Combining N-representability conditions on a budget: 8 electrons in 7 orbitals of azomethane with its N3–C4 bond stretched to 3.20 Å

Azomethane (C₂H₆N₂, SMILES C/N=N/C, with its heavy atoms numbered from the left), with its N3–C4 bond stretched from 1.43 to 3.20 Å. Bond lengths in Å: N2–N3 1.25. We keep 8 electrons in 7 atom-centred combinations of RHF/6-31G orbitals, and freeze the other 24. They are 1 = sp(N2→N3), 2 = sp(N3→N2), 3 = p(N3→C4), 4 = p(C4→N3), 5 = sp(N3), 6 = pz(N2), 7 = pz(N3).

H = Σ h_pq E_pq + ½ Σ (pq|rs)(E_pq E_rs − δ_qr E_ps), where E_pq = a_p†a_q + b_p†b_q, and a and b annihilate up and down electrons. Our bounds are for this finite model, defined by these rounded integrals, with h_pq = h_qp, (pq|rs) = (qp|rs) = (rs|pq) and all others zero. Repulsion integrals under 4 were replaced by their mean field. All energies are in millihartree.
h11 = −3822, h22 = −4526, h33 = −3877, h44 = −1738, h55 = −4177, h66 = −3177, h77 = −4023, h12 = −705, h13 = 17, h14 = −12, h15 = −109, h23 = −19, h24 = 2, h25 = −230, h34 = 40, h35 = −25, h45 = −11, h67 = −89
(11|11) = 983, (11|22) = 600, (11|33) = 434, (11|44) = 197, (11|55) = 382, (11|66) = 734, (11|77) = 445, (22|22) = 973, (22|33) = 687, (22|44) = 200, (22|55) = 648, (22|66) = 444, (22|77) = 724, (33|33) = 658, (33|44) = 213, (33|55) = 633, (33|66) = 353, (33|77) = 616, (44|44) = 526, (44|55) = 199, (44|66) = 183, (44|77) = 196, (55|55) = 764, (55|66) = 312, (55|77) = 662, (66|66) = 731, (66|77) = 364, (77|77) = 717
(12|12) = 17, (14|14) = 5, (15|15) = 15, (16|16) = 78, (23|23) = 65, (25|25) = 48, (27|27) = 73, (34|34) = 4, (35|35) = 107, (37|37) = 35, (57|57) = 113, (67|67) = 5
(11|12) = 27, (11|13) = −12, (11|15) = −73, (11|25) = 45, (11|34) = −20, (11|35) = −5, (11|67) = −13, (22|12) = 28, (22|13) = −4, (22|23) = 10, (22|25) = 52, (22|34) = −19, (22|35) = −4, (22|67) = −10, (33|15) = 17, (33|23) = 14, (33|25) = 18, (33|34) = −13, (33|35) = 16, (33|67) = −13, (44|23) = 7, (44|34) = −6, (44|35) = 23, (55|12) = −15, (55|15) = 43, (55|23) = −8, (55|25) = −49, (55|34) = −12, (55|35) = −11, (55|67) = −19, (66|13) = −7, (66|15) = −52, (66|25) = 34, (66|34) = −18, (66|35) = −4, (66|67) = −17, (77|15) = 19, (77|23) = 5, (77|25) = 22, (77|34) = −13, (77|67) = −14
(12|15) = −4, (12|25) = 11, (12|67) = 6, (13|35) = 7, (14|23) = 5, (14|35) = 4, (15|25) = −16, (16|17) = 5, (16|26) = 5, (16|27) = 20, (16|36) = −5, (16|56) = −9, (16|57) = 14, (17|27) = 4, (17|57) = 9, (23|35) = 45, (25|35) = −8, (26|27) = 6, (26|57) = 5, (27|37) = 4, (27|57) = 51, (37|57) = 6, (56|57) = −8

What is the best lower bound on the energy E of the lowest singlet that we can find, if the conditions that we add to P, Q and G may cost 4000 in all? The variational 2-RDM (two-electron reduced density matrix) lower bound, or bootstrap, is a semidefinite program. Its unknowns are the one- and two-body moments (expectation values), and it minimizes ⟨H⟩ under conditions that the true state meets. The moments that it finds, the minimizer, need not be those of any state. They can be taken real, and averaged over spin rotations and the changes of orbitals' signs that leave H unchanged. We start with the sum rules ⟨N⟩ = 8, ⟨E_pq N⟩ = 8⟨E_pq⟩ and ⟨S²⟩ = 0, and with ⟨O†O⟩ ≥ 0 for every O that removes two electrons (the P condition), adds two (Q) or moves one (G).

For orbital 1, say, α1 = a1†a1, β1 = b1†b1, α1′ = 1 − α1, n1 = E11, q1 = n1 − 1, S1 is its spin, and s1 projects on single occupation. A configuration lists the number of electrons in each orbital. The upper bound comes from a trial state, here the lowest singlet eigenvector, at −18581.015. Its main configurations, with their weights rounded down, are 1111211 35.2%, 2011211 13.4%, 0211211 12.9%, 1111202 7.2%, 1111220 7.2%, 2011202 4.7%. Numbers are computed in floating point unless they are called proved. Proved bounds are rounded outwards. Unproved energies and gains can be off by 1 in their last digit, as we round them so that they add up. Working uses the printed numbers, an expectation value given without working uses the unrounded moments, and a 0 may be a small number rounded.

P, Q and G give −18592.885, which leaves a gap of 11.870. We show a few of the moments, rounded, in units of 10⁻⁴. We mostly pick ones that differ a lot from the trial state's, or that a test below depends on.
moment | meaning | trial state | minimizer
s6 | pz(N2) singly occupied | 6899 | 7035
q4q7 | excess electrons in p(C4→N3) times excess electrons in pz(N3) | 135 | 182
S3·S4 | spin correlation of p(N3→C4) and p(C4→N3) | −6587 | −6605
S3·S7 | spin correlation of p(N3→C4) and pz(N3) | 563 | 954
S4·S7 | spin correlation of p(C4→N3) and pz(N3) | −642 | −1038
S6·S7 | spin correlation of pz(N2) and pz(N3) | −5077 | −5140
E25 | an electron from sp(N3) to sp(N3→N2) | 121 | 124
Against the trial state, the minimizer changes the terms of H that move no electrons by −13.79. Among the others, it saves most on moving an electron from sp(N3) to sp(N3→N2) (−2.70), then a pair from sp(N3) to pz(N3) (−1.76).

Erdahl's T1 condition is ⟨O†O + OO†⟩ ≥ 0 for any sum O of products of three annihilators. The three-body terms cancel. T2 is like T1, but for products of a creator followed by two annihilators. The negative eigenvalues of the whole T1 matrix, over spin orbitals, add up to −2239 in those units, with most weight on products of the orbitals 367 (10%), 347 (8%), 467 (7%) and 346 (6%). Those of T2 add up to −12291, led by 3†34 (4%), 4†34 (3%), 3†47 (3%) and 4†36 (3%).

To find the numbered tests, we scan thousands of simple inequalities at the minimizer, and pick a few that it breaks, favouring short ones with a large estimated gain.

(1) This tests the spins and occupations of p(N3→C4), p(C4→N3) and pz(N3) with the T2 operators u = b3†a3a4 and v = b7†a4a7, writing (u,v) for ⟨u†v + vu†⟩.
(u,u) = ⟨α3β3′α4 + α3′β3α4′⟩ = ⟨β3 − α3β3 + α3α4 − β3α4⟩ = 5241 − 796 + 43 − 4446 = 42
(v,v) = ⟨α4α7β7′ + α4′α7′β7⟩ = ⟨β7 + α4α7 − α4β7 − α7β7⟩ = 4989 + 2079 − 2771 − 1484 = 2813
(u,v) = ⟨a3†b7†b3a7⟩ = −636
For O = 5u + v, (O,O) = 25(42) + 2813 + 10(−636) = −2497, which is impossible. The trial state gives 805.

(2) W = 5 S6·S7 − 3 S3·S7 vanishes unless pz(N3) has an unpaired electron. If only orbital 6 has one too, W ≥ −15/4, and if only 3 has, W ≥ −¾. If both have, W is ½ in the quartet and −4 or 3 in the doublets. So W ≥ −4 s7.
⟨4 s7 + 5 S6·S7 − 3 S3·S7⟩ = 4(7009) + 5(−5140) − 3(954) = −526, which is impossible. The trial state gives 521.

(3) This tests the amplitude for moving two electrons from p(N3→C4) and pz(N2) to p(C4→N3) and pz(N3) with the T2 operators u = a7†a3a4, v = b6†a4b4 and w = b7†b3a4.
(u,u) = ⟨α3α4α7′ + α3′α4′α7⟩ = ⟨α7 + α3α4 − α3α7 − α4α7⟩ = 4989 + 43 − 2896 − 2079 = 57
(v,v) = ⟨α4β4β6′ + α4′β4′β6⟩ = ⟨β6 + α4β4 − α4β6 − β4β6⟩ = 5069 + 296 − 2073 − 2678 = 614
(w,w) = ⟨β3α4β7′ + β3′α4′β7⟩ = ⟨β7 + β3α4 − β3β7 − α4β7⟩ = 4989 + 4446 − 2896 − 2771 = 3768
(u,v) = ⟨−a7†b4†b6a3⟩ = −164
(u,w) = ⟨a3†b7†b3a7⟩ = −636
(v,w) = ⟨b4†b7†b6b3⟩ = 1489
For O = 5u − 3v + 2w, (O,O) = 25(57) + 9(614) + 4(3768) − 30(−164) + 20(−636) − 12(1489) = −3645, which is impossible. The trial state gives 1387. Mixing in 3645/5032 ≈ 72% of the trial state would repair it, so alone it can close at most that much of the gap.

(4) X = q6 + q7, the electrons in pz(N2) and pz(N3) less 2, takes integer values, so X² ≥ X.
⟨X⟩ = ⟨q6 + q7⟩ = 137 + (−22) = 115
⟨X²⟩ = ⟨2 − s6 − s7 + 2 q6q7⟩ = 20000 − 7035 − 7009 + 2(−2943) = 70
⟨½X(X − 1)⟩ = ½(70) − ½(115) = −22.5, which is impossible. The trial state gives 25.5.

T2′ extends T2 by letting each of its two squares add its own single annihilators, on any of the same orbitals, to O. Braces limit O to some orbitals. Three sets in braces give the orbitals for each of O's three factors. Doublet or quartet limits O to that spin. We can ask that a few orbitals have a positive reduced density matrix, with only the electron numbers and spins that the other orbitals can complete. Its higher moments are new unknowns, shared with any other condition on those orbitals.
A condition's cost is its number of Lagrange multipliers: one for an equation or inequality, and r(r + 1)/2 for each spin block with r rows, which makes 3724 for P, Q and G. Its least eigenvalue is that of its matrix at the current minimizer, in the moments' units, with a row for each distinct product of operators. Its gain is the rise in the bound when we add it and solve again. A density matrix has a row for each allowed state. Higher moments are chosen to make the least eigenvalue as large as possible, even where kept conditions share them.
These are the candidates, each tried on its own. Some come from the tests. The others are of types drawn at random, with any orbitals picked from many choices for a large estimated gain, at this minimizer or at the one with another candidate added.
condition | cost | least eigenvalue | gain
(a) (3) alone | 1 | – | 0.973
(b) density matrix of {6,7} | 15 | −2.8 | 0.050
(c) T1 on {3,4,5,6,7} | 875 | −129 | 2.039
(d) density matrix of {3,4,6,7} | 902 | −5.1 | 2.816
(e) density matrix of {2,4,6,7} | 902 | −2.5 | 1.775
(f) doublet T2 on {1,2,3,5}†{3,4}{1,2,5} | 1176 | −56 | 1.643
(g) T2′ on {1,2,5}†{3,4}{1,2,5} | 1252 | −57 | 1.636
(h) density matrices of {1,3,4,7} and {3,4,5,7} | 1804 | −3.9 | 2.790

Do the gains add? We try some pairs.
conditions | cost | sum of their gains | gain together
(a) and (b) | 16 | 1.023 | 1.087
(a) and (g) | 1253 | 2.609 | 2.568
(a) and (h) | 1805 | 3.763 | 2.837
(b) and (d) | 917 | 2.866 | 2.816
(b) and (g) | 1267 | 1.686 | 1.661
(b) and (h) | 1819 | 2.840 | 2.790
(c) and (d) | 1777 | 4.855 | 3.252
(c) and (e) | 1777 | 3.814 | 2.471
(d) and (g) | 2154 | 4.452 | 4.346
(d) and (h) | 2706 | 5.606 | 3.512
(e) and (g) | 2154 | 3.411 | 4.167
(e) and (h) | 2706 | 4.565 | 3.486
Of these pairs, (d) and (h) overlap most, by 2.094. (e) and (g) help each other most, by 0.756.

These are all the combinations that fit the budget and leave no room for another candidate.
conditions | cost | sum of their gains | gain together
(a), (b), (c), (d), (e) and (f) | 3871 | 9.296 | 5.393
(a), (b), (c), (d), (e) and (g) | 3947 | 9.289 | 5.307
(a), (b), (c), (d) and (h) | 3597 | 8.668 | 3.813
(a), (b), (c), (e) and (h) | 3597 | 7.627 | 3.715
(a), (b), (c), (f) and (g) | 3319 | 6.341 | 3.926
(a), (b), (c), (f) and (h) | 3871 | 7.495 | 5.016
(a), (b), (c), (g) and (h) | 3947 | 7.488 | 4.980
(a), (b), (d), (e) and (h) | 3624 | 8.404 | 3.769
(a), (b), (d), (f) and (g) | 3346 | 7.118 | 4.420
(a), (b), (d), (f) and (h) | 3898 | 8.272 | 5.085
(a), (b), (d), (g) and (h) | 3974 | 8.265 | 5.050
(a), (b), (e), (f) and (g) | 3346 | 6.077 | 4.260
(a), (b), (e), (f) and (h) | 3898 | 7.231 | 5.293
(a), (b), (e), (g) and (h) | 3974 | 7.224 | 5.239
We keep (a), (b), (c), (d), (e) and (f). Adding up the separate gains would have made the same choice.

The gap is now 6.477. What is still wrong with the minimizer?
moment | meaning | trial state | minimizer
S1·S6 | spin correlation of sp(N2→N3) and pz(N2) | 230 | 309
S1·S7 | spin correlation of sp(N2→N3) and pz(N3) | −247 | −320
S2·S6 | spin correlation of sp(N3→N2) and pz(N2) | −250 | −341
E25 | an electron from sp(N3) to sp(N3→N2) | 121 | 128
E75² | a pair from sp(N3) to pz(N3) | −324 | −455
Against the trial state, the minimizer changes the terms of H that move no electrons by −5.60. Among the others, it saves most on moving an electron from sp(N3) to sp(N3→N2) (−2.14), then a pair from sp(N3) to pz(N3) (−1.49).

The negative eigenvalues of T1 add up to −824, led by 126 (6%), 125 (5%), 127 (5%) and 157 (5%). Those of T2 add up to −3784, led by 5†12 (2%), 7†12 (2%), 6†12 (2%) and 3†12 (2%).

Leaving out each addition in turn would lose 0.000, 0.000, 0.346, 0.591, 0.440 and 1.963. So the density matrix of {6,7}, for one, could now be dropped. For comparison, P, Q and G would leave 4.641 with all of T1 at a cost of 6958, or 0.640 with all of T2′ at a cost of 74781.

For the conditions that we kept, the Lagrange multipliers write H as a constant plus terms with nonnegative expectation values (a sum-of-squares certificate, too long to print). Rounding them and the trial state, checking in exact arithmetic and rounding the result outwards proves −18587.493 ≤ E ≤ −18581.015.
Evaluating the certificate in the trial state shows where the remaining gap is, rounded so as to add up: 0.199 in P, 1.240 in Q, 3.427 in G, 0.187 in T1 on {3,4,5,6,7}, 0.120 in the density matrix of {3,4,6,7}, 0.198 in the density matrix of {2,4,6,7} and 1.106 in doublet T2 on {1,2,3,5}†{3,4}{1,2,5}. The other conditions have under 0.001 each.